The quadrupole moment Θ_xx of maleimide from density matrices under an energy cap

Maleimide, C₄H₃NO₂, is the planar ring NH–C(O)–CH–CH–C(O), numbered 1 to 5 in that order, with O6 on C2 and O7 on C5. The ring atoms lie on a circle in the yz plane, with z pointing from its centre to N1 and numbers increasing from +z towards +y, and outside bonds are radial. Its bonds, and their symmetric copies, are N1–C2 = 1.40, C2–C3 = 1.50, C3–C4 = 1.35, C2–O6 = 1.21, N–H = 1.01 and C–H = 1.09 Å. Ĥ is the Coulomb Hamiltonian of 8 π electrons (42 more are frozen) in 7 orbitals: π₁² π₂² π₃² π₄² of Hartree–Fock (RHF) in cc-pVDZ, and the 3 virtual π combinations closest to the STO-3G space. Its rounded integrals define a finite-basis problem, not the continuum one. Energies are in mEh, with totals counted from E(RHF) = −357.433 Eh. The Fock levels are π₁ −644 (30% on N1), π₂ −551 (31% each on O6 and O7), π₃ −433 (54% on N1), π₄ −422 (42% each on C3 and C4), π₅ 111 (21% each on C3 and C4), π₆ 313 (30% each on C2 and C5) and π₇ 340 (28% each on C3 and C4). Percentages are uncertified weights of orbitals on atoms and, below, of vectors in excitations i → a of the RHF determinant (only the largest are listed).

ψ is the lowest of 254 ¹A₁ states (in C₂v), and A is the quadrupole moment Θ_xx, ½Σq(3x² − r²) over all charges q, about the centre of nuclear charge (in ea₀²). Operators are projected on these states. Enclose ⟨A⟩ in ψ by semidefinite programs over the 353 elements of the one- and two-electron density matrices, given the electron number N, the spin S and an upper bound U on the energy. Bounds are rounded outwards. Widths are taken from the printed bounds; other table entries, intermediate steps and diagnostics use unrounded values.

The one-electron matrix of A has the rounded eigenvalues 0.35, 1.35, 1.41, 2.25, 3.12, 8.98, 9.1, and the nuclei and frozen electrons add −28.64. Filling the unrounded ones from either end with 4 pairs gives A₋ = −18 ≤ A ≤ A₊ = 18.3. Shell by shell, RHF gives −28.641 (nuclei and frozen electrons) + 2×2.353 (π₁) + 2×6.143 (π₂) + 2×4.301 (π₃) + 2×2.851 (π₄) ≈ 2.66. Every state has ⟨O†O⟩ ≥ 0 for O ~ aa (D), a†a† (Q) and a†a (G), and ⟨O†O + OO†⟩ ≥ 0 for aaa (T1) and a†aa (T2). For O ~ a†a that keep its spin and spatial symmetry, the eigenstate ψ also obeys 9 Brillouin equations ⟨[Ĥ, O]⟩ = 0 (B) and, being the lowest, stability, ⟨[O†, [Ĥ, O]]⟩ ≥ 0 (St). So ⟨A⟩ lies between the extremes of A over all density matrices that pass these tests and have ⟨Ĥ⟩ ≤ U; no gap is needed. With U = −75.25, from full CI, verified dual solutions give these intervals, whose widths are in units of 0.830, the distance from RHF's 2.656 to the uncertified true 1.826:
conditions | largest block | seconds | energy ≥ | ⟨A⟩ | width
D and occupations ≤ 2 | 16 | 0.12 | −2379 | [−18.0, 18.3] | 44
DQ | 16 | 0.16 | −202 | [−3.7, 5.9] | 12
DQG | 25 | 0.30 | −81.6 | [0.5, 3.1] | 3.1
DQG + B | 25 | 0.29 | −81.6 | [1.2, 2.3] | 1.3
DQG + T1 + T2 | 172 | 6.2 | −75.37 | [1.65, 2.00] | 0.42
DQG + T1 + T2 + B | 172 | 6.5 | −75.37 | [1.75, 1.89] | 0.17

B removes 58% of the DQG width. It cannot raise the energy bound, since the relaxed set is closed under orbital rotations. T1 and T2 take the distance from that bound to U from 6.35 to 0.12, for which a square-root law predicts a width of 2.6×√(0.12/6.35) ≈ 0.36; it is 0.35. Keeping occupations between 0 and 2, DQG + B gives [1.1, 2.4] without D, [0.9, 2.7] without Q and [−3.0, 4.1] without G.

On states of this N and S, with the squares O†O sorted by O's spin, the DQG certificates read, with rounded multipliers, A − 0.5 ⪰ 0.100(U − Ĥ) + squares, whose mean in ψ includes 43% from singlet G, 26% from singlet Q and 17% from triplet G; and 3.1 − A ⪰ 0.103(U − Ĥ) + squares, whose mean in ψ includes 45% from singlet G, 24% from singlet Q and 18% from triplet G. DQG's extreme one-electron density matrices (uncertified) differ most in:
element | of A | at the minimum | in ψ | at the maximum
π₂–π₅ | 3.09 | −0.157 | −0.051 | 0.022
π₃–π₆ | 2.28 | −0.060 | −0.017 | 0.060
π₂–π₇ | 2.1 | −0.061 | −0.027 | 0.024
π₁–π₆ | 1.88 | −0.072 | −0.025 | 0.001
The minimum has |⟨[Ĥ, O]⟩| = 120 for the rotation of π₂ into π₅, and a violated doublet T2 condition, led by a†(π₆) a(π₇) a(π₂). The maximum has |⟨[Ĥ, O]⟩| = 110 for the rotation of π₂ into π₅, and a violated doublet T2 condition, led by a†(π₄) a(π₃) a(π₅).

Looser caps give these intervals, beside the extremes over genuine states under the same cap:
cap U | all ¹A₁ states (uncertified) | DQG | DQG + B | DQG + B + St
none | – | [−18.0, 18.3] | [−15.1, 14.0] | [−7.4, 10.2]
0 (RHF) | [−2.5, 6.3] | [−2.7, 6.5] | [−0.3, 3.4] | [−0.3, 3.4]
−71.3 (CISD) | [0.8, 2.9] | [0.1, 3.5] | [1.1, 2.4] | [1.1, 2.4]
−75.25 (full CI) | [1.781, 1.871] | [0.5, 3.1] | [1.2, 2.3] | [1.2, 2.3]

Under the RHF and CISD caps, DQG + B gives a narrower interval than perfect knowledge of which density matrices belong to states would. With no cap, B and St leave 48% of DQG's interval, and B alone 80%. The RHF value, 2.656, is first excluded by DQG + B, and DQG + T1 + T2 + B proves that correlation in this space lowers ⟨A⟩ by 0.76 to 0.91 ea₀². ⟨A⟩ is positive, as DQG is the first to prove.